A sum of squares for a compass model on a graph of five sites and five bonds

Each site has a spin ½ with Pauli matrices X, Y, Z, and a string is a product of these. Enclose the lowest eigenvalue E₀ of
  (a) H = −X₁X₂ − 3Z₂Z₃ − 3Y₂Y₄ + 2X₃X₄ − 3Z₄Z₅
  (b) H = 2X₁X₂ + Y₂Y₃ + 2Z₂Z₄ + X₃X₄ + 2Y₄Y₅
  (c) H = Z₁Z₂ + X₂X₃ + Y₂Y₄ + Z₃Z₄ + X₄X₅

Bounds are rounded outwards (lower ones down, upper ones up). Unless stated otherwise, percentages come from the rounded numbers as printed.

(a) Giving each term its own lowest eigenvalue, E₀ ≥ −12. The aim is to write the energy as a constant plus squares A†A, whose means cannot be negative. In A†A, two strings with real coefficients leave a cross term only if they commute, and a relative factor i reverses that. Take
  A₁ = 3 + 10X₃X₄ − iX₁Y₂Z₃ − 4iY₂X₃Z₄ + 9iX₃Y₄Z₅
    A₁†A₁ = 207 + 60X₃X₄ − 20X₁Y₂Y₃X₄ − 80Y₂Y₄ − 180Z₄Z₅
  A₂ = 6 − 6Z₂Z₃ + 2X₃X₄ + 2iX₁Y₂Z₃ − iY₂X₃Z₄ − 3iX₂Z₃Y₄
    A₂†A₂ = 90 − 72Z₂Z₃ + 24X₃X₄ − 24X₁X₂ − 40Y₂Y₄ + 8X₁Y₂Y₃X₄
Let W = 2A₁†A₁ + 5A₂†A₂, and compare it with the energy term by term:
operator | coefficient in W | in 120H
X₁X₂ | 5·(−24) = −120 | −120
Z₂Z₃ | 5·(−72) = −360 | −360
Y₂Y₄ | 2·(−80) + 5·(−40) = −360 | −360
X₃X₄ | 2·60 + 5·24 = 240 | 240
Z₄Z₅ | 2·(−180) = −360 | −360
X₁Y₂Y₃X₄ | 2·(−20) + 5·8 = 0 | 0
1 | 2·207 + 5·90 = 864 | 0
So 120H = W − 864. As ⟨W⟩ ≥ 0, E₀ ≥ −36/5 = −7.2.

For an upper bound, take these blocks side by side (unnormalized, with Z = 1 on ↑):
  |↑⟩ + |↓⟩ on site 1, with ⟨X₁⟩ = 1
  5|↑↑↑⟩ − |↑↓↓⟩ + |↓↑↑⟩ − |↓↑↓⟩ − |↓↓↑⟩ on sites 2, 3 and 4, with ⟨X₂⟩ = 10/29, ⟨Z₄⟩ = 25/29, ⟨Y₂Y₄⟩ = 12/29, ⟨Z₂Z₃⟩ = 23/29, ⟨X₃X₄⟩ = −8/29
  |↑⟩ on site 5, with ⟨Z₅⟩ = 1
A term's mean is the product of its parts' means in the blocks. This gives ⟨H⟩ = −10/29 − 3·(23/29) − 3·(12/29) + 2·(−8/29) − 3·(25/29) = −206/29 ≤ −7.1034.

Hence −7.2 ≤ E₀ ≤ −7.1034, a gap of 1.4% of the trial energy's depth below the spectrum's mean (at 0). Numerically (uncertified) E₀ ≈ −7.1687, so the upper bound has 68% of the slack. Of the unrounded lower bound's slack in the ground state, in shares rounded to add up, the squares in turn hold 16%, 84%.

(b) Term by term, E₀ ≥ −8. Take
  A₁ = 2 + 5Y₂Y₃ − 4iX₁Z₂Y₃ + 2iX₂Y₃Z₄
    A₁†A₁ = 49 + 20Y₂Y₃ + 40X₁X₂ + 20Z₂Z₄
  A₂ = 2X₃ + 5X₄ − 2iZ₂Y₄ + 4iZ₄Y₅
    A₂†A₂ = 49 + 20X₃X₄ + 20Z₂Z₄ + 40Y₄Y₅
Let W = A₁†A₁ + A₂†A₂:
operator | in W | in 20H
X₁X₂ | 40 | 40
Y₂Y₃ | 20 | 20
Z₂Z₄ | 20 + 20 = 40 | 40
X₃X₄ | 20 | 20
Y₄Y₅ | 40 | 40
1 | 49 + 49 = 98 | 0
So 20H = W − 98. Thus E₀ ≥ −49/10 = −4.9.

For an upper bound, start from the uniform mixture with X₁X₂ = Y₄Y₅ = −1. With c = cos θ and s = sin θ, U = exp(iθG/2) has U†PU = cP + i·sPG if P anticommutes with G. Apply U in turn for
  G = Z₂X₄Y₅, c₁ = 15/17, s₁ = −8/17
  G = X₁Z₂Y₃, c₂ = 15/17, s₂ = −8/17
  G = X₃Z₄Y₅, c₃ = 12/13, s₃ = 5/13
Only products of the fixed strings have nonzero means in the starting state, so ⟨X₁X₂⟩ = −c₁c₂ = −225/289, ⟨Y₂Y₃⟩ = c₁s₂c₃ = −1440/3757, ⟨Z₂Z₄⟩ = s₁ = −8/17, ⟨X₃X₄⟩ = −c₁s₃ = −75/221, ⟨Y₄Y₅⟩ = −c₁c₃ = −180/221. This gives ⟨H⟩ = 2·(−225/289) − 1440/3757 + 2·(−8/17) − 75/221 + 2·(−180/221) ≤ −4.8498.

Hence −4.9 ≤ E₀ ≤ −4.8498, a gap of 1.0% of the trial energy's depth below the spectrum's mean (at 0). Numerically E₀ ≈ −4.8783, so the upper bound has 57% of the slack. The squares hold 50%, 50%.

(c) Term by term, E₀ ≥ −5. Take
  A₁ = 3 + 6X₂X₃ − 4iZ₁Y₂X₃ + 2iZ₂X₃Y₄ − iZ₃Y₄X₅
    A₁†A₁ = 66 + 36X₂X₃ + 48Z₁Z₂ + 24Y₂Y₄ − 12X₂Y₃Y₄X₅
  A₂ = 4 + 3Z₃Z₄ + 3X₄X₅ − iY₂Z₃X₄ + iX₂Y₃Z₄ + iY₂Z₄X₅
    A₂†A₂ = 37 + 24Z₃Z₄ + 24X₄X₅ + 12Y₂Y₄ + 6X₂X₃ + 6X₂Y₃Y₄X₅
Let W = A₁†A₁ + 2A₂†A₂:
operator | in W | in 48H
Z₁Z₂ | 48 | 48
X₂X₃ | 36 + 2·6 = 48 | 48
Y₂Y₄ | 24 + 2·12 = 48 | 48
Z₃Z₄ | 2·24 = 48 | 48
X₄X₅ | 2·24 = 48 | 48
X₂Y₃Y₄X₅ | −12 + 2·6 = 0 | 0
1 | 66 + 2·37 = 140 | 0
So 48H = W − 140. Thus E₀ ≥ −35/12 ≥ −2.9167.

For an upper bound, take these blocks side by side:
  |↓⟩ on site 1, with ⟨Z₁⟩ = −1
  3|↑↑↑⟩ + 6|↑↑↓⟩ − 7|↑↓↑⟩ − 3|↑↓↓⟩ + |↓↑↑⟩ + 2|↓↑↓⟩ − |↓↓↑⟩ − 3|↓↓↓⟩ on sites 2, 3 and 4, with ⟨Z₂⟩ = ⟨X₄⟩ = 44/59, ⟨X₂X₃⟩ = −34/59, ⟨Y₂Y₄⟩ = −18/59, ⟨Z₃Z₄⟩ = −31/59
  |↑⟩ − |↓⟩ on site 5, with ⟨X₅⟩ = −1
This gives ⟨H⟩ = (−1)·(44/59) − 34/59 − 18/59 − 31/59 + (44/59)·(−1) = −171/59 ≤ −2.8983.

Hence −2.9167 ≤ E₀ ≤ −2.8983, a gap of 0.63% of the trial energy's depth below the spectrum's mean (at 0). Numerically E₀ ≈ −2.9093, so the upper bound has 60% of the slack. The squares hold 85%, 15%.